Stretching zero-point energy of cyclopropyl azide

Consider the 5 bonds to hydrogen of cyclopropyl azide (SMILES [N-]=[N+]=NC1CC1), with the dihedral H–C–N–N near 45°, leaving out all other motion: 1 is C–H (1.098 Å, a = 1.96 Å⁻¹); 2 is C–H (1.093 Å, a = 1.93 Å⁻¹); 3 is C–H (1.093 Å, a = 1.93 Å⁻¹); 4 is C–H (1.093 Å, a = 1.92 Å⁻¹); 5 is C–H (1.094 Å, a = 1.93 Å⁻¹). With Δrᵢ a bond's extension and aᵢ its Morse parameter, let xᵢ = aᵢΔrᵢ ∈ ℝ, pᵢ = −i∂/∂xᵢ and yᵢ = 1 − exp(−xᵢ). Wilson's kinetic matrix and B3LYP/def2-SVP force constants, rounded and without couplings under 0.4%, give symmetric matrices g and f. In cm⁻¹, H = p·gp + y·fy, with

p·gp = 69.7p₁² + 67.5(p₂² + p₃² + p₅²) + 66.8p₄² − 4.4(p₂p₃ + p₄p₅),
y·fy = 35100y₁² + 37600y₂² + 37700y₃² + 38100y₄² + 37400y₅².

Bound its lowest eigenvalue E. All claims are about this model, not about experiment.

Bounds, including any figure marked "at least", are rounded outwards (lower ones down, upper ones up); within lower bounds, ε and d·η/2 are rounded up, and the bonds' energies down, while the full N is shrunk slightly. The percentages below come from the printed numbers.

Uncoupled, each bond would be a Morse oscillator with energy √(gᵢᵢfᵢᵢ) − gᵢᵢ/4, in all 1546.6946 + 1576.2352 + 1578.3523 + 1578.6307 + 1571.9925 = 7851.9053. Since |2gᵢⱼpᵢpⱼ| ≤ ε(gᵢᵢpᵢ² + gⱼⱼpⱼ²) for ε = |gᵢⱼ|/√(gᵢᵢgⱼⱼ), and likewise for f, paying for the cross terms leaves the shares (1, 0.967, 0.967, 0.967, 0.967) of the gᵢᵢ and (1, 1, 1, 1, 1) of the fᵢᵢ. So E ≥ 1546.69 + 1550.28 + 1552.36 + 1552.63 + 1546.11 = 7748.07, and with one quantum in bond 1 the next level is at least 10736.91.

Completing a square with any vector field F(x) gives p·gp ≥ div F − F·g⁻¹F. Take F = N(y − η) for a matrix N with diagonal d, so that div F = Σdᵢ(1 − yᵢ), and put η = f⁻¹d/2. What remains is a quadratic form, and

E ≥ tr N − d·η/2 whenever f − Nᵀg⁻¹N ⪰ 0.

For N = diag(1564.1, 1566.9, 1569, 1569, 1562.6) that matrix has the pivots 0.878, 1190, 2.35, 1210, 0.0994, and E ≥ 7831.6 − 82.55. The choice N = √(gf) makes the matrix vanish. Its trace is half the sum of the harmonic frequencies 3128.2, 3131.2, 3135.9, 3236.3, 3239.9, which before their rounding is at least 7935.8043. It has d = (1564.12, 1592.90, 1595.02, 1595.12, 1588.65) and η = (0.0223, 0.0212, 0.0212, 0.0209, 0.0212), whose unrounded values give d·η/2 ≤ 84.7321. A rounded version that passes the test exactly is N = [1564.11, 0, 0, 0, 0; 0, 1592.89, −26.02, 0, 0; 0, −25.95, 1595.01, 0, 0; 0, 0, 0, 1595.11, −25.84; 0, 0, 0, −26.33, 1588.65], which gives 7851.038.

From above, take the product of exp(−bᵢ(1 − mᵢ)xᵢ + bᵢyᵢ), with b = (22.44, 23.6, 23.63, 23.88, 23.54) and means ⟨y⟩ = m = (0.0223, 0.0212, 0.0212, 0.0209, 0.0212). Its energy is 3883.369 (kinetic) + 3883.788 (variances) + 84.749 (m·fm). Ritz's method multiplies it by polynomials in y. Each distance below is to the best opposite bound, 7851.078294 or 7851.078295, relative to the anharmonic correction 84.7321.

method | bound | distance | time
N diagonal | ≥ 7749.05 | 120% | 20 ms
N on bonds that meet (9 entries) | ≥ 7851.0722 | 0.0072% | 20 ms
N full (25 entries) | ≥ 7851.0722 | 0.0072% | 5 ms
degree 0 (1 function) | ≤ 7851.91 | 0.98% | 20 ms
degree 2 (21 functions) | ≤ 7851.091 | 0.015% | 30 ms
degree 4 (126 functions) | ≤ 7851.078306 | 1.4×10⁻⁵% | 30 ms
degree 6 (462 functions) | ≤ 7851.078295 | 1.2×10⁻⁶% | 40 ms

Temple's inequality, with the variance 0.0007418 at degree 6 and the next level's bound 10736.91, gives E ≥ 7851.078294. That beats the full N. So 7851.078294 ≤ E ≤ 7851.078295 for cyclopropyl azide, and the uncoupled value is too high by at least 0.82.

Forcing some entries of N to zero, and maximizing its trace again, shows what the 5 kinds of pair with the largest |NᵢⱼNⱼᵢ| are worth; the loss is the fall in the lower bound. Couplings are relative to the geometric mean of the diagonal, and the correlation of the y's is the Ritz state's.

pairs | bonds | in g | in f | correlation | loss
(4,5) | C–H, C–H | −0.033 | 0 | −0.016 | 51
(2,3) | C–H, C–H | −0.033 | 0 | −0.016 | 51
(1,2) | C–H, C–H | 0 | 0 | 0.000 | <0.3
(1,3) | C–H, C–H | 0 | 0 | 0.000 | <0.3
(1,4) | C–H, C–H | 0 | 0 | 0.000 | <0.3

For other masses, recalculate the full N, and the Ritz value at degree 6 with b and m adapted to the new g. A deuteron on bond 1 makes g₁₁ = 37.6 and 7443.7857 ≤ E ≤ 7443.7919. A deuteron on bond 2 makes g₂₂ = 36.37 and 7434.9122 ≤ E ≤ 7434.9193. A deuteron on bond 3 makes g₃₃ = 36.37 and 7434.3490 ≤ E ≤ 7434.3561. A deuteron on bond 4 makes g₄₄ = 35.99 and 7434.1930 ≤ E ≤ 7434.2002. A deuteron on bond 5 makes g₅₅ = 36.37 and 7436.0385 ≤ E ≤ 7436.0456. In this model deuterium therefore prefers bond 4 (C–H), by at least 0.14 cm⁻¹.

Gaps and ratios use the printed bounds unless stated. Intermediate decimals and uncertified values are each rounded from full precision. The final lower bound is from Temple's inequality. The rounded N that is printed proves less.